Bounds on the spin states of a ligand-bridged chain of ions of spin 1/2, 3/2 and 1/2

The cluster has seven orbitals and nine electrons, with model parameters in eV:
- ions A and C: orbital d₁ at ε = 0; U = 3
- ligands L and M: orbital p at ε = 0; no interaction
- ion B: orbitals d₁, d₂ and d₃ at ε = −4; U = 3, J = 0.5
Each atom has Σ εᵢnᵢ + U Σ nᵢ↑nᵢ↓, plus Kanamori's (U − 5J/2)nᵢnⱼ − 2J Sᵢ·Sⱼ + J(c†ᵢ↑c†ᵢ↓cⱼ↓cⱼ↑ + h.c.) for each pair of its orbitals. The hopping −t Σσ (c†ᵢσ cⱼσ + h.c.) has t = 1 for A(d₁)–L(p), B(d₁)–L(p), B(d₁)–M(p) and C(d₁)–M(p).

E(S) is this finite model's lowest energy with total spin S, measured from −7.5 eV, the rounded minimum without hopping. Which spin is lowest, and how much of the Hilbert space does a proof need?

Bounds are rounded outwards (lower ones down, upper ones up, after a tiny safety margin that can shift even round values). Differences and percentages come from the printed numbers.

Write n(s) for an atom with n electrons and spin s. The atomic multiplets used below are
- A and C: 0(0) at 0; 1(1/2) at 0; 2(0) at 3
- L and M: 0 for any filling
- B: 2(1) at −6.5; 2(0) at −5.5; 3(3/2) at −7.5; 3(1/2) at −6; 4(1) at −4.5; 4(0) at −3.5

Sort the states of spin S into classes by the multiplet on each atom, merging classes that differ by a symmetry of the bond pattern. If a state's parts have lengths xₖ, then ⟨H⟩ ≥ Σ fₖxₖ² − 2Σ τₖₗxₖxₗ, where fₖ is class k's atomic energy and τₖₗ, for l < k, is the norm of the hopping between two classes. So this comparison matrix's lowest eigenvalue bounds E(S) from below. H also conserves the parity of the electron count in each of {A(d₁), L(p), B(d₁), M(p), C(d₁)}, B(d₂) and B(d₃), so each parity sector can have its own matrix, and E(S) is at least the least of their bounds. Numerically a lowest state lies in (odd, odd, odd) for S = 1/2, 3/2 and 5/2. There the matrix has 30 classes for S = 1/2, 22 classes for S = 3/2 and six classes for S = 5/2, of which the table lists the main ones.

class | A L B M C | f | τ to earlier rows, S = 1/2 | τ to earlier rows, S = 3/2 | τ to earlier rows, S = 5/2 | x² at the bound, S = 1/2 | true weight
1 | 1(1/2) 2(0) 3(3/2) 2(0) 1(1/2) | 0 | – | – | – | 0.428 | 0.639
2 | 1(1/2) 2(0) 3(1/2) 2(0) 1(1/2) | 1.5 | – | – | no such state | 0.105 | 0.001
3 | 1(1/2) 2(0) 4(1) 1(1/2) 1(1/2) | 3 | 1.41 to 1, 1.41 to 2 | 1.41 to 1, 1.41 to 2 | 1.41 to 1 | 0.181 | 0.131
4 | 1(1/2) 2(0) 4(1) 2(0) 0(0) | 3 | 1.41 to 3 | 1.41 to 3 | no such state | 0.020 | 0.013
5 | 2(0) 1(1/2) 3(3/2) 2(0) 1(1/2) | 3 | 1.41 to 1 | 1.41 to 1 | 1.41 to 1 | 0.110 | 0.150
6 | 2(0) 2(0) 3(3/2) 1(1/2) 1(1/2) | 3 | – | – | – | 0.005 | 0.002
7 | 1(1/2) 2(0) 4(0) 1(1/2) 1(1/2) | 4 | 1.41 to 2 | 1.41 to 2 | no such state | 0.012 | <10⁻⁵
8 | 2(0) 2(0) 2(1) 2(0) 1(1/2) | 4 | 1.15 to 5, 1.15 to 6 | 1.15 to 5, 1.15 to 6 | no such state | 0.017 | 0.013
9 | 2(0) 1(1/2) 3(1/2) 2(0) 1(1/2) | 4.5 | 1.41 to 2, 0.816 to 8 | 1.41 to 2, 0.816 to 8 | no such state | 0.034 | 0.002
10 | 2(0) 2(0) 3(1/2) 1(1/2) 1(1/2) | 4.5 | 0.816 to 8 | 0.816 to 8 | no such state | 0.007 | 0.002
11 | 2(0) 2(0) 2(0) 2(0) 1(1/2) | 5 | 1.41 to 9, 1.41 to 10 | no such state | no such state | 0.004 | <10⁻⁵
12 | 2(0) 0(0) 4(1) 2(0) 1(1/2) | 6 | 1.41 to 3, 1.15 to 5, 0.816 to 9 | 1.41 to 3, 1.15 to 5, 0.816 to 9 | no such state | 0.024 | 0.018
13 | 2(0) 1(1/2) 3(3/2) 1(1/2) 2(0) | 6 | 1.41 to 5 | 1.41 to 5 | 1.41 to 5 | 0.007 | 0.008
14 | 2(0) 1(1/2) 4(1) 1(1/2) 1(1/2) | 6 | 1.00 to 3, 1.00 to 5, 1.00 to 6, 1.00 to 9, 1.00 to 10 | 1.00 to 3, 1.00 to 5, 1.00 to 6, 1.00 to 9, 1.00 to 10 | 1.00 to 3, 1.00 to 5, 1.00 to 6 | 0.027 | 0.015
the rest | … | … | … | … | … | 0.019 | 0.006

With their entries unrounded, the whole matrices' lowest eigenvalues are at least −1.634, −1.592 and −1.095. Next, keep all states below a cut in f. Alone they give an upper bound. Keeping their coupling to the rest, whose own block is replaced by floors from its comparison matrix, gives a lower bound. For S = 1/2 the cuts keep 1, 17, 177 and 407 of 490 states. The last row is a verified diagonalization, and the others took 1.3 s in all.

method | E(1/2) | E(3/2) | E(5/2)
classes by charge alone | ≥ −2.033 | ≥ −1.992 | ≥ −1.120
classes by multiplet | ≥ −2.145 | ≥ −1.961 | ≥ −1.120
classes by multiplet and parity | ≥ −1.634 | ≥ −1.592 | ≥ −1.095
cut at 1 eV | [−1.634, 0.001] | [−1.592, 0.001] | [−1.095, 0.001]
cut at 3 eV | [−1.634, 0.001] | [−1.592, 0.001] | [−1.095, 0.001]
cut at 6 eV | [−1.440, −1.067] | [−1.324, −1.043] | [−1.095, −0.999]
cut at 10 eV | [−1.317, −1.316] | [−1.251, −1.250] | [−1.095, −1.094]
all states | [−1.3161, −1.3160] | [−1.2504, −1.2503] | [−1.0941, −1.0940]

For S = 1/2 the multiplet bound in the sector shown misses the last row's upper end by 0.318 eV, or 24% of |E(1/2)|, which measures the gain from hopping. Making the true state's couplings between classes all negative changes nothing, so the slack comes from its parts not attaining the norms and floors. Finer classes needn't help: for S = 1/2, splitting the charge classes by multiplet lowers the bound. The ground state is a doublet, and the quartet is 65.6 to 65.8 meV higher. Given its upper bound, the rows down to the cut at 10 eV already exclude the other spins shown.

With every hopping scaled, the bound by multiplet and parity and a numerical eigenvector give these brackets.

factor | E(1/2) | E(3/2) | E(5/2) | width/|E(1/2)|
0.25 | [−0.0849, −0.0833] | [−0.0849, −0.0828] | [−0.08195, −0.08194] | 1.9%
0.5 | [−0.358, −0.333] | [−0.358, −0.325] | [−0.31319, −0.31318] | 7.5%
1.5 | [−3.726, −2.834] | [−3.505, −2.718] | [−2.12133, −2.12132] | 31%
2 | [−6.177, −4.690] | [−5.695, −4.565] | [−3.27492, −3.27491] | 32%